Zero-range trimers of two identical ⁸⁸Sr bosons and one ²³Na atom

Two identical ⁸⁸Sr bosons and one ²³Na atom are at rest in the continuum, with orbital angular momentum L = 0. Units are such that ħ²/2m = 23/88 and 1. The ⁸⁸Sr–²³Na pairs alone have zero-range s-wave forces, which act only while the third particle's wave number q is below Λ = 1. The scattering length is a = −50, −200, −1000, ∞, 1000, 100 or 40. Enclose the trimers' energies E = −B.

Bounds and ranges are rounded outwards (lower ends down, upper ends up), with λ rounded up. Percentage excesses and successive ratios come from the printed bounds.

Counting levels. Below the dimer threshold, the number of levels under −B equals the number of eigenvalues above 1 of the Skorniakov–Ter-Martirosian kernel K(q, q′) on 0 < q < Λ (Birman–Schwinger). With k = ħ²/2m, a pair ij and its spectator l have kinetic energy κp² + νq², where κ = kᵢ + kⱼ and ν = kₗ + kᵢkⱼ/κ, and d(q) is the pair's inverse scattering amplitude. Passing a particle k from a pair κ to a pair κ′ contributes w/(π sin φ) times the Legendre function Q₀(z) = artanh(1/z), where sin φ = k/√(κκ′) and w counts the exchanges:
⁸⁸Sr–²³Na has κ = 111/88 and ν ≈ 0.4686, so d(q) = √(0.3715q² + (88/111)B) − 1/a;
w = 1 and sin φ ≈ 0.7928 give K ≈ 0.4015 Q₀[((111/88)q² + (111/88)q′² + B)/(2qq′)]/√(d(q) d(q′)).
These decimals are rounded, and everything is calculated from the unrounded κ, ν and sin φ.

Scale invariance. At B = 1/a = 0 and without the cut-off, K multiplies q^(is − 1/2) by 2w sinh(φs)/[s sin 2φ cosh(πs/2)]. At s = 0 and φ ≈ 0.91538 this becomes 2wφ/sin 2φ, which is at most λ = 1.895. It falls to 1 at s₀ ∈ [0.87525, 0.87526], so when every a is infinite there is an Efimov tower, with energy ratios tending to exp(2π/s₀) ≈ 1311. Since Q₀ is positive and falls as B grows, Schur's test rules out levels below −B if d(q) ≥ λq√(ν/κ) for all q < Λ. Take a = 40, where the threshold is at B ≈ 0.0007884. The worst q is Λ, so B ≤ κ(λΛ√(ν/κ) + 1/a)² − νΛ² ≤ 1.29.

Sharper tests. A trace of K² or K⁴ below 1 also excludes levels. For two-sided bounds, K is interpolated at n Gauss points on each of about 7 panels (more at shallower depths). Analyticity bounds the error in the Hilbert–Schmidt norm by a δ ∝ 3⁻ⁿ, and no eigenvalue moves by more. For the lowest level:
test | B ≥ | B ≤ | its excess over the best lower bound | time
Schur's test | – | 1.29 | 8464% | <0.01 s
tr K² < 1 | – | 0.0178 | 18% | 0.04 s
tr K⁴ < 1 | – | 0.015169 | 0.70% | 0.05 s
n = 7, δ ≈ 0.10 | 0.0085 | 0.027 | 79% | 0.06 s
n = 10, δ ≈ 0.0037 | 0.0147 | 0.0154 | 2.2% | 0.07 s
n = 14, δ ≈ 4.6×10⁻⁵ | 0.015059 | 0.015068 | 0.029% | 0.07 s
n = 19, δ ≈ 1.9×10⁻⁷ | 0.01506367 | 0.01506374 | 0.00046% | 0.09 s
At that level K's largest eigenvalues in size are about 1.000, 0.279, 0.084, 0.028 and 0.010; all but the 1 are slack in the traces. As the depth below threshold shrinks, the three highest eigenvalues rise (uncertified; the trace runs over all, unrounded):
depth | first | second | third | tr K²
1 | 0.1246 | 0.00415 | 0.00019 | 0.01555
0.1 | 0.5595 | 0.0852 | 0.0160 | 0.3206
0.01 | 1.076 | 0.3249 | 0.1030 | 1.275
0.001 | 1.576 | 0.6758 | 0.2724 | 3.032
0.0001 | 2.240 | 1.028 | 0.4555 | 6.338
1×10⁻⁶ | 3.280 | 1.292 | 0.6005 | 12.88
1×10⁻⁸ | 3.475 | 1.324 | 0.6190 | 14.32

The spectrum, with n = 19 (14 for the last column) and up to five levels. Depths are measured from the threshold.
a | threshold B | depths of the levels | any other is shallower than
−50 | 0 | [0.003155, 0.003156] | 5×10⁻¹²
−200 | 0 | [0.006494, 0.006495] | 5×10⁻¹²
−1000 | 0 | [0.007498, 0.007499]; [2.274×10⁻⁷, 2.275×10⁻⁷] | 5×10⁻¹²
∞ | 0 | [0.0077560, 0.0077562]; [5.8669×10⁻⁶, 5.8672×10⁻⁶]; [4.4745×10⁻⁹, 4.4748×10⁻⁹] | 5×10⁻¹²
1000 | 1.261×10⁻⁶ | [0.008015, 0.008016]; [1.347×10⁻⁵, 1.348×10⁻⁵]; [1.021×10⁻⁷, 1.022×10⁻⁷] | 1×10⁻¹⁰
100 | 0.0001261 | [0.01035, 0.01036]; [7.576×10⁻⁵, 7.577×10⁻⁵] | 1×10⁻⁸
40 | 0.0007884 | [0.01427, 0.01428]; [0.0001254, 0.0001255] | 8×10⁻⁸
At a = ∞ successive ratios lie in [1321, 1323] and [1311, 1312], against the limit of about 1311. At a = −50, −200 and −1000 the trimer is Borromean, as no pair binds.